Building a superpotential for the attractive Hellmann potential in two dimensions, one function at a time

In the continuum in two dimensions, H = −½∇² + V(r) in atomic units, with V(r) = −(1 + 4e^(−r))/r. Bound the lowest level E with m = 0 and with |m| = 1 by factorizing H. Errors are relative to the binding energy.

Bounds are rounded outwards (lower ones down, upper ones up). Errors come from the printed numbers, unless stated otherwise.

For m = 0 and any φ(r), let A = d/dr − 1/(2r) + φ. On reduced radial functions H = ½A†A + L, where L = V + ½(φ′ + φ/r − φ²), so E ≥ inf L (Barta), as A†A ≥ 0. If the solution of Au = 0 has a finite norm and energy, it gives the upper bound ⟨L⟩. Maximizing inf L is a convex problem. Of 27 candidate terms, each step adds the one that does best and can be rounded and proved in interval arithmetic, with near ties going to the shorter formula. A few of the others, picked by rank, are compared with it, using unrounded and uncertified optima. The tables give each step's bounds, L at a few radii, and the time to round and prove the lower bound. Errors are measured from the middle of the node count's interval.

1. Alone, a constant leaves an error of 8.2%. Using 1/(0.5 + r) instead would make it 2.4 times as large, and using e^(−2r) instead would make it 2.6 times as large. With φ = 10, L = 4/r − 50 − 4e^(−r)/r ≥ −50, tightest at r = ∞. Here u = √r exp(−10r).
2. Adding 1/(0.5 + r) removes 94% of the error. That gain would be 99% as large with e^(−2r), under 1% with r/(0.25 + r²) and under 1% with 1/r. With φ = 9.63 + 0.2/(0.5 + r), L = 3.815/r − 46.36845 + 0.1/(r(0.5 + r)) − 1.926/(0.5 + r) − 0.12/(0.5 + r)² − 4e^(−r)/r ≥ −46.43, tightest at r ≈ 0.048. Here u = √r (0.5 + r)^(−0.2) exp(−9.63r).
3. Adding r e^(−2r) removes 98% of the error. That gain would be 88% as large with r e^(−4r²), 74% with r/√(0.01 + r²) and under 1% with 1/√r. With φ = 9.5 + 0.2504/(0.5 + r) + 0.783r e^(−2r), L = 3.75/r − 45.125 + 0.1252/(r(0.5 + r)) − 2.3788/(0.5 + r) − 0.15655008/(0.5 + r)² − 4e^(−r)/r + 0.783e^(−2r) − 8.2215r e^(−2r) − 0.1960632r e^(−2r)/(0.5 + r) − 0.3065445r²e^(−4r) ≥ −46.1948, tightest at r ≈ 0.031 and 0.17.
4. Adding e^(−20r) removes 79% of the error. That gain would be 97% as large with r/√(0.0025 + r²). With φ = 9.611 + 0.19576/(0.5 + r) + 0.5432r e^(−2r) − 0.00252e^(−20r), φ′ = −0.78304/(1 + 2r)² + 0.5432(1 − 2r)e^(−2r) + 0.0504e^(−20r) and L ≥ −46.19157, tightest at r ≈ 0.042 and 0.16.

A validated node count gives −46.1907169 < E < −46.1907168.
step | lower | error | upper | error | L(0.005) | L(0.034) | L(0.084) | L(0.17) | L(0.4) | time
1 | −50 | 8.2% | −46.19047 | 0.00053% | −46.0 | −46.1 | −46.2 | −46.3 | −46.7 | 4 ms
2 | −46.43 | 0.52% | −46.19033 | 0.00084% | −44.06 | −46.40 | −46.35 | −46.04 | −45.54 | 30 ms
3 | −46.1948 | 0.0088% | −46.1907151 | 3.8×10⁻⁶% | −46.1426 | −46.1947 | −46.1920 | −46.1945 | −46.1167 | 70 ms
4 | −46.19157 | 0.0018% | −46.19071644 | 8.9×10⁻⁷% | −46.19007 | −46.19151 | −46.19127 | −46.19155 | −46.1561 | 0.2 s

Refitting without one term multiplies the final unrounded error by 200 (a constant), 1500 (1/(0.5 + r)), 130 (r e^(−2r)) and 4.6 (e^(−20r)). At step 3 the dual optimum (uncertified), the lowest-energy distribution that these terms can't rule out, puts probabilities 0.527 and 0.473 at r ≈ 0.0303 and 0.183. Its ⟨r⟩ ≈ 0.103 and ⟨V⟩ ≈ −96.1 compare with the true 0.100 and −96.0.

For |m| = 1, L = V + ½(φ′ + 3φ/r − φ²).

1. Alone, 1/(2 + r) leaves an error of 19%. Using e^(−0.5r) instead would make it 1.3 times as large, and using 1/√r instead would make it 4.5 times as large. With φ = 8/(2 + r), L = −1/r + 12/(r(2 + r)) − 36/(2 + r)² − 4e^(−r)/r ≥ −3.02, tightest at r ≈ 0.49. Here u = r^(3/2) (2 + r)⁻⁸.
2. Adding r e^(−0.5r) removes 96% of the error. That gain would be 99.7% as large with a constant. With φ = 6.67/(2 + r) + 1.14r e^(−0.5r), L = −1/r + 10.005/(r(2 + r)) + 2.28e^(−0.5r) − 0.285r e^(−0.5r) − 25.57945/(2 + r)² − 7.6038r e^(−0.5r)/(2 + r) − 4e^(−r)/r − 0.6498r²e^(−r) ≥ −2.563, tightest at r ≈ 0.68. Here u = r^(3/2) (2 + r)^(−6.67) exp(4.56e^(−0.5r) + 2.28r e^(−0.5r)).
3. Adding a constant removes 80% of the error. That gain would be 84% as large with r e^(−r²). With φ = 3.6/(2 + r) + 0.34r e^(−0.5r) + 1.5458, L = 1.3187/r − 1.19474882 + 5.4/(r(2 + r)) − 5.56488/(2 + r) + 0.68e^(−0.5r) − 0.610572r e^(−0.5r) − 8.28/(2 + r)² − 1.224r e^(−0.5r)/(2 + r) − 4e^(−r)/r − 0.0578r²e^(−r) ≥ −2.5493, tightest at r ≈ 0.34 and 0.97.

A validated node count gives −2.5458979 < E < −2.5458978.
step | lower | error | upper | error | L(0.1) | L(0.33) | L(0.6) | L(1) | L(2) | time
1 | −3.02 | 19% | −2.501 | 1.8% | 2.79 | −2.77 | −2.96 | −2.47 | −1.52 | 10 ms
2 | −2.563 | 0.67% | −2.54490 | 0.039% | −2.560 | −2.555 | −2.562 | −2.545 | −2.240 | 50 ms
3 | −2.5493 | 0.13% | −2.545879 | 0.00074% | −2.4817 | −2.5492 | −2.5476 | −2.5491 | −2.4953 | 70 ms

At step 3 the dual optimum (uncertified), the lowest-energy distribution that these terms can't rule out, puts probabilities 0.485 and 0.515 at r ≈ 0.317 and 1.00. Its ⟨r⟩ ≈ 0.669 and ⟨V⟩ ≈ −7.26 compare with the true 0.664 and −7.26.

These factorizations alone put the excitation energy between 43.6414 and 43.6457.